Slicing a valley into transverse oscillators

(a) A particle in two dimensions has H = −∇² + V with V = 2x⁴ − x²/2 + 36(y − x²/4)² (ħ²/2m = 1). E₀ is its lowest energy. Bound E₀ from below by solving for y at fixed x, and from above by a trial state.
(b) As in (a), with V = 2x⁴ − x² + 36(y − x²/4)².
(c) As in (a), with V = 2x⁴ − 2x² + 36(y − x²/4)².

Bounds are rounded outwards (lower ones down, upper ones up). Gaps and percentages come from the rounded numbers as printed.

(a) At fixed x the y oscillator has energy at least 6. So E₀ is at least the lowest level of a particle on the line, for which now V = 2x⁴ − x²/2 + 6. Its ground state is even, so work on x > 0. For real W(x), integrating ‖ψ′ + Wψ‖² by parts gives H = A†A + U, with A = d/dx + W and U = V + W′ − W² (W(0) = 0 leaves no boundary term). As A†A ≥ 0, E₀ ≥ inf U, and a number lies under U if the difference can be written with no negative term.

With W = ax, U = 2x⁴ − (a² + 1/2)x² + a + 6, and inf U is largest near a = 1.13. For W = x,
  W′ = 1 and W² = x²
  U = 2x⁴ − 3x²/2 + 7
  U − 215/32 = 2x⁴ − 3x²/2 + 9/32 = 2(x² − 3/8)² ≥ 0
so E₀ ≥ 215/32 > 6.718.

With W = bx² + ax, U = (2 − b²)x⁴ − 2abx³ − (a² + 1/2)x² + 2bx + a + 6, and inf U is largest near a = 1.03 and b = 0.554. For W = x²/2 + x,
  W′ = x + 1 and W² = x⁴/4 + x³ + x²
  U = 7x⁴/4 − x³ − 3x²/2 + x + 7
  U − 7 = 7x⁴/4 − x³ − 3x²/2 + x = x(x − 2/3)²(7x/4 + 1/3) + x(x − 11/12)² + 5x/432 ≥ 0
so E₀ ≥ 7.

Upper bound, in the plane. Under ψ², let x and y − κx²/4 be independent Gaussians with variances α and β, and means 0. The Gaussian has ⟨H⟩ = 1/(4α) + 1/(4β) + ακ²/(16β) + 6α² − α/2 + 36β + 27α²(1 − κ)²/4, and α = 1/4, β = 1/12 and κ = 2/3 give E₀ ≤ 1 + 3 + 1/12 + 1/4 + 3 + 3/64 = 1417/192 < 7.381.

So 7.000 ≤ E₀ ≤ 7.381, a gap of 5.2% of the zero-point energy (7.35). Numerically (uncertified) E₀ ≈ 7.3183. On the same scale the lower bounds 6.718 and 7.000 miss it by 8.2% and 4.3%, and the upper by 0.85%. The problem on the line has its level near 7.1878, so slicing causes 41% of the best lower bound's miss.

(b) At fixed x the y oscillator has energy at least 6. So E₀ is at least the lowest level of a particle on the line, for which now V = 2x⁴ − x² + 6.

With W = ax, U = 2x⁴ − (a² + 1)x² + a + 6, and inf U is largest near a = 0.999. For W = x,
  W′ = 1 and W² = x²
  U = 2x⁴ − 2x² + 7
  U − 13/2 = 2x⁴ − 2x² + 1/2 = 2(x² − 1/2)² ≥ 0
so E₀ ≥ 13/2 = 6.5.

With W = bx² + ax, U = (2 − b²)x⁴ − 2abx³ − (a² + 1)x² + 2bx + a + 6, and inf U is largest near a = 0.853 and b = 0.617. For W = 2x²/3 + 5x/6,
  W′ = 4x/3 + 5/6 and W² = 4x⁴/9 + 10x³/9 + 25x²/36
  U = 14x⁴/9 − 10x³/9 − 61x²/36 + 4x/3 + 41/6
  U − 41/6 = 14x⁴/9 − 10x³/9 − 61x²/36 + 4x/3 = (14/9)x²(x − 1)² + 2x(x − 13/16)² + 5x/384 ≥ 0
so E₀ ≥ 41/6 > 6.83.

Upper bound, in the plane. The Gaussian has ⟨H⟩ = 1/(4α) + 1/(4β) + ακ²/(16β) + 6α² − α + 36β + 27α²(1 − κ)²/4, and α = 7/24, β = 1/12 and κ = 3/4 give E₀ ≤ 6/7 + 3 + 63/512 + 7/32 + 3 + 147/4096 < 7.24.

So 6.83 ≤ E₀ ≤ 7.24, a gap of 5.6% of the zero-point energy (7.30). Numerically (uncertified) E₀ ≈ 7.171. On the same scale the lower bounds 6.50 and 6.83 miss it by 9.2% and 4.7%, and the upper by 0.95%. The problem on the line has its level near 7.030, so slicing causes 41% of the best lower bound's miss.

(c) At fixed x the y oscillator has energy at least 6. So E₀ is at least the lowest level of a particle on the line, for which now V = 2x⁴ − 2x² + 6.

With W = ax², U = (2 − a²)x⁴ − 2x² + 2ax + 6, and inf U is largest near a = 1.36. For W = x²,
  W′ = 2x and W² = x⁴
  U = x⁴ − 2x² + 2x + 6
  U − 6 = x⁴ − 2x² + 2x = x(x − 1)²(x + 2) + x² ≥ 0
so E₀ ≥ 6.

With W = bx² + ax, U = (2 − b²)x⁴ − 2abx³ − (a² + 2)x² + 2bx + a + 6, and inf U is largest near a = 0.461 and b = 0.781. For W = 2x²/3 + x/2,
  W′ = 4x/3 + 1/2 and W² = 4x⁴/9 + 2x³/3 + x²/4
  U = 14x⁴/9 − 2x³/3 − 9x²/4 + 4x/3 + 13/2
  U − 32/5 = 14x⁴/9 − 2x³/3 − 9x²/4 + 4x/3 + 1/10 = x(x − 7/8)²(14x/9 + 37/18) + (5/32)(x − 4/5)² + 11x/1152 ≥ 0
so E₀ ≥ 32/5 = 6.4.

Upper bound, in the plane. The Gaussian has ⟨H⟩ = 1/(4α) + 1/(4β) + ακ²/(16β) + 6α² − 2α + 36β + 27α²(1 − κ)²/4, and α = 1/3, β = 1/12 and κ = 2/3 give E₀ ≤ 3/4 + 3 + 1/9 + 3 + 1/12 = 125/18 < 6.95.

So 6.40 ≤ E₀ ≤ 6.95, a gap of 7.5% of the zero-point energy (7.35). Numerically (uncertified) E₀ ≈ 6.845. On the same scale the lower bounds 6.00 and 6.40 miss it by 11% and 6.1%, and the upper by 1.4%. The problem on the line has its level near 6.676, so slicing causes 38% of the best lower bound's miss.